The ground-state spin of Mn₈ as a pair of butterflies linked at the wing tips

Sites 1, 2, 4, 5, 6, 8 are Mn³⁺ (s = 2); sites 3, 7 are Mn⁴⁺ (s = 3/2). H = Σ J Sᵢ·Sⱼ over 12 bonds (model values, cm⁻¹):
J = 40 on 1–3, 2–3, 5–7, 6–7
J = 20 on 1–2, 3–7, 5–6
J = 12 on 4–8
J = −4 on 1–4, 2–4, 5–8, 6–8
Without diagonalizing, which total spin from 0 to 15 has the least energy E(S)? M is the total Sᶻ.

Bounds are rounded outwards (lower ones down, upper ones up). Differences and the percentage come from the printed bounds.

Lieb–Mattis fails on the loop 1–2–3–1, with its 3 antiferromagnetic bonds. A best collinear state turns 3, 5, 6, 8 down and frustrates 1–2, 5–6, for an energy −797 + 2×160 = −477 and |M| = 0.

S(A) sums the spins on the sites A, and a ⊗ b → c gives the sizes of two spins and of their sum. In a coupled state Sᵢ acts as gᵢS(A) (projection theorem), with g = 1 at first. Joining A to B adds the energy K times the product S(A)·S(B), where K = Σ J gᵢgⱼ over the bonds between them:
  S₁ with S₂, 2 ⊗ 2 → 3: product (12 − 6 − 6)/2 = 0, K = 20, energy 0; g scales by 1/2 and 1/2.
  S₅ with S₆, 2 ⊗ 2 → 3: product (12 − 6 − 6)/2 = 0, K = 20, energy 0; g scales by 1/2 and 1/2.
  S(1,2) with S₃, 3 ⊗ 3/2 → 3/2: product (3.75 − 12 − 3.75)/2 = −6, K = 2×40×(1/2) = 40, energy −240; g scales by (12 − 6)/3.75 = 8/5 and −3/5.
  S(1,2,3) with S₄, 3/2 ⊗ 2 → 7/2: product (15.75 − 3.75 − 6)/2 = 3, K = −2×4×(4/5) = −6.4, energy −19.2; g scales by (3.75 + 3)/15.75 = 3/7 and 4/7.
  S(1,2,3,4) with S₈, 7/2 ⊗ 2 → 3/2: product (3.75 − 15.75 − 6)/2 = −9, K = 12×(4/7) = 48/7, energy −432/7; g scales by (15.75 − 9)/3.75 = 9/5 and −4/5.
  S(1,2,3,4,8) with S(5,6), 3/2 ⊗ 3 → 3/2: product (3.75 − 3.75 − 12)/2 = −6, K = −2×4×(−4/5)×(1/2) = 3.2, energy −19.2; g scales by (3.75 − 6)/3.75 = −3/5 and 8/5.
  S(1…6,8) with S₇, 3/2 ⊗ 3/2 → 0: product (0 − 3.75 − 3.75)/2 = −3.75, K = 20×(243/875) + 2×40×(4/5) = 12172/175, energy −9129/35.
So min E ≤ −240 − 2×19.2 − 432/7 − 9129/35 = −21033/35, with S = 0. A matrix-product state certifies E(0) ≤ −616.96. Any sector with a lower bound above that is out.

Split H − 48M into solvable pieces, whose minima add up to a lower bound. M′ is a piece's own M:
  −4 S₁·S₄ is least at 2 ⊗ 2 → 4: 4×(−4) = −16; likewise S₂·S₄, S₅·S₈ and S₆·S₈
  12 S₄·S₈ − 48M′ is least at 2 ⊗ 2 → 3: 12×0 − 48×3 = −144
  10 S₃·S(1,2) is least at 3/2 ⊗ 4 → 5/2: 10×(−7.5) = −75; likewise S₇·S(5,6)
  10 S₃·S(1,2,7) is least at 3/2 ⊗ 11/2 → 4: 10×(−9.75) = −97.5; likewise S₇·S(3,5,6)
  10 S(1,2,3)² − 48M′ is least at spin 3/2: 10×3.75 − 48×(3/2) = −34.5; likewise S(5,6,7)²
Bonds in several pieces get their full J: 20 + 2×10 = 40 on 1–3; 2×10 = 20 on 3–7 (and bonds equivalent by symmetry). The pieces' fields total 48 on every site. Subtract the squares' s(s+1) terms, 315. The sum is −4×16 − 144 − 2×75 − 2×97.5 − 2×34.5 − 315 = −937, so at M = S, E(S) ≥ −937 + 48S. That reaches −616.96 at S ≈ 6.67, and excludes S ≥ 7.

A moment bound minimizes ⟨H⟩ requiring only ⟨O†O⟩ ≥ 0 for spin polynomials O of a given degree (at degree 3, scalars and vectors on connected sites), and that S² acts as S(S+1) in the moments used. Optimality adds two facts about a sector's lowest state: ⟨[H, Sᵢ·Sⱼ×Sₖ]⟩ = 0, and ⟨[O, [H, O]]⟩ ≥ 0 for O = Σ c Sᵢ·Sⱼ. Certified bounds on E(S) (costs are for S = 0), with a dash where one wasn't run:
S | multiplets | degree 1 (10 moments, <0.1 s) ≥ | degree 2 (109, <0.1 s) ≥ | + optimality (109, 0.2 s) ≥ | + degree 3 (402, 0.6 s) ≥ | trial ≤
0 | 800 | −767.70 | −617.70 | −617.65 | −616.99 | −616.96
1 | 2260 | −763.96 | −614.07 | −614.05 | −613.10 | −612.89
2 | 3340 | −756.47 | −606.80 | – | – | –
3 | 3900 | −745.24 | −595.87 | – | – | –
4 | 3925 | −730.25 | −581.22 | – | – | –
5 | 3515 | −711.51 | −562.74 | – | – | –
6 | 2840 | −688.98 | −540.29 | – | – | –
The spins not listed are already excluded.

Degree 1 removes none; degree 2 removes S = 1 to 6. E(0) is enclosed to 0.03 cm⁻¹ (0.0049% of 616.96). So the ground state has S = 0, as the collinear state suggests. The lowest level of another spin lies between −613.1 + 616.96 = 3.86 and −612.89 + 616.99 = 4.1 cm⁻¹ higher.

Uncertified, symmetrized ⟨Sᵢ·Sⱼ⟩ at S = 0 in the last relaxation (trial state in brackets), for one bond of each symmetry class: −0.02 (0.00) on 1–2, −2.94 (−2.95) on 1–3, 2.51 (2.52) on 1–4, −1.96 (−1.96) on 3–7, −5.49 (−5.49) on 4–8.